11 repelling beads joined by 14 springs

Classical beads a to k move in three dimensions. Each of the springs ab, aj, bc, bk, cd, ch, de, di, ef, fg, gh, hi, ij, jk has the energy r²/2, and each of the 55 pairs of beads adds 1/r, r being their distance. Springs can cross. Enclose the lowest energy E₀.

Bounds are rounded outwards (lower ones down, upper ones up), the best c down, and energies in other dimensions up. Unless stated otherwise, gaps come from the printed bounds.

For any w > 0, 1/r ≥ m(w) − wr²/2 with m = (3/2)w^(1/3), and equality at w = 1/r³. Giving each pair a weight w leaves Σ m(w) plus a quadratic form in the positions, with the matrix Ω = L − L(w), where L is the springs' graph Laplacian and L(w) that of the weights. So Ω ⪰ 0 proves E₀ ≥ Σ m(w).

Equal weights. The degrees are 2, 3, 3, 3, 2, 2, 2, 3, 3, 3, 2, and det(λ − L) = λ(λ − 2)²(λ − 4)(λ² − 5λ + 5)(λ⁵ − 15λ⁴ + 81λ³ − 188λ² + 172λ − 44). Its lowest nonzero root, 0.4084, must cover the eigenvalue 11w of L(w), so w = 0.03712 (rounded down) and E₀ ≥ 27.52.

Paths. There are 14, 19, 14, 6, 2 pairs at graph distances D = 1, 2, 3, 4, 5. Try w = c/D³. By Cauchy–Schwarz a pair's r² is at most D times the sum of r² along a shortest path, so it loads each spring there by c/D², shared equally among such paths. The loads, divided by c, are
bc ij: 1 + 4/4 + 5/9 + 3/16 + 1/25 = 2.7831
de gh: 1 + 3/4 + 4/9 + 3/16 + 1/25 = 2.4219
cd ch di hi: 1 + 3/4 + (11/3)/9 + (3/2)/16 + (1/2)/25 = 2.2712
ef fg: 1 + 2/4 + (5/3)/9 + 1/16 + 1/25 = 1.7877
ab aj bk jk: 1 + 2/4 + (3/2)/9 + 1/16 + (1/2)/25 = 1.7492
Loads up to 1 keep Ω ⪰ 0, so c ≈ 0.3593. The unrounded c gives m ≈ 1.0664, 0.5332, 0.3555, 0.2666, 0.2133 and E₀ ≥ 32.06. Testing Ω directly allows c = 0.4667, for 34.98.

Free weights. E is convex in the Gram matrix of the beads, so its minimum in 10 dimensions is easy to find, and its unrounded distances give the best w, here rounded down.
pairs | D | r | w | m | r in 3D
ab aj bk jk | 1 | 1.224 | 0.545 | 1.2252 | 1.22
bc ij | 1 | 1.577 | 0.254 | 0.9500 | 1.58
cd ch di hi | 1 | 1.364 | 0.394 | 1.0997 | 1.36
de gh | 1 | 1.439 | 0.335 | 1.0418 | 1.44
ef fg | 1 | 1.229 | 0.538 | 1.2200 | 1.23
ac ai ck ik | 2 | 2.453 | 0.0677 | 0.6113 | 2.46
ak | 2 | 1.424 | 0.346 | 1.0531 | 1.42
bd bh dj hj | 2 | 2.681 | 0.0519 | 0.5595 | 2.68
bj | 2 | 1.492 | 0.301 | 1.0053 | 1.49
ce cg ei gi | 2 | 2.601 | 0.0568 | 0.5766 | 2.60
ci | 2 | 1.426 | 0.345 | 1.0520 | 1.43
df fh | 2 | 2.316 | 0.0805 | 0.6477 | 2.32
dh | 2 | 1.508 | 0.291 | 0.9940 | 1.50
eg | 2 | 1.923 | 0.14 | 0.7789 | 1.92
ad ah dk hk | 3 | 3.290 | 0.028 | 0.4555 | 3.13–3.45
be bg ej gj | 3 | 4.072 | 0.0148 | 0.3683 | 4.08
bi cj | 3 | 2.148 | 0.1 | 0.6962 | 2.15
cf fi | 3 | 3.157 | 0.0317 | 0.4747 | 3.16
dg eh | 3 | 2.230 | 0.0902 | 0.6727 | 2.23
ae ag ek gk | 4 | 4.701 | 0.00962 | 0.3190 | 4.56–4.85
bf fj | 4 | 4.711 | 0.00956 | 0.3184 | 4.72
af fk | 5 | 5.359 | 0.00649 | 0.2798 | 5.37
Ω has the diagonal 0.347, 1.112, 1.232, 1.256, 0.734, 0.668, 0.734, 1.256, 1.232, 1.112, 0.347, and exact elimination finds only the positive pivots 0.347, 0.515, 0.381, 0.586, 0.190, 0.02, 0.120, 0.005, 0.008, 0.001. So E₀ ≥ 38.346. Weights of 14 digits (0.01 s) give 38.3621, and with the best of 150 descents in 3D,
38.3621 ≤ E₀ ≤ 38.3679.

Relative to the upper bound, the gap is 28% with equal weights, 16% with paths, 8.8% with the best c and 0.015% with free weights. The relaxed optimum spans 4 dimensions (numerically), with Σx² = 36.4, 2.99, 2.13, 1.01 along its principal axes. The trial has Σx² = 36.5, 3.98, 2.13. Of the gap, from unrounded values, 0.1% is the quadratic form Ω, and the tangents lose 99.9%, led by the rows of ad (77.8%) and ae (21.2%). The best energies found in 1D (48.2406) and in 2D (39.1585) obey the same bound.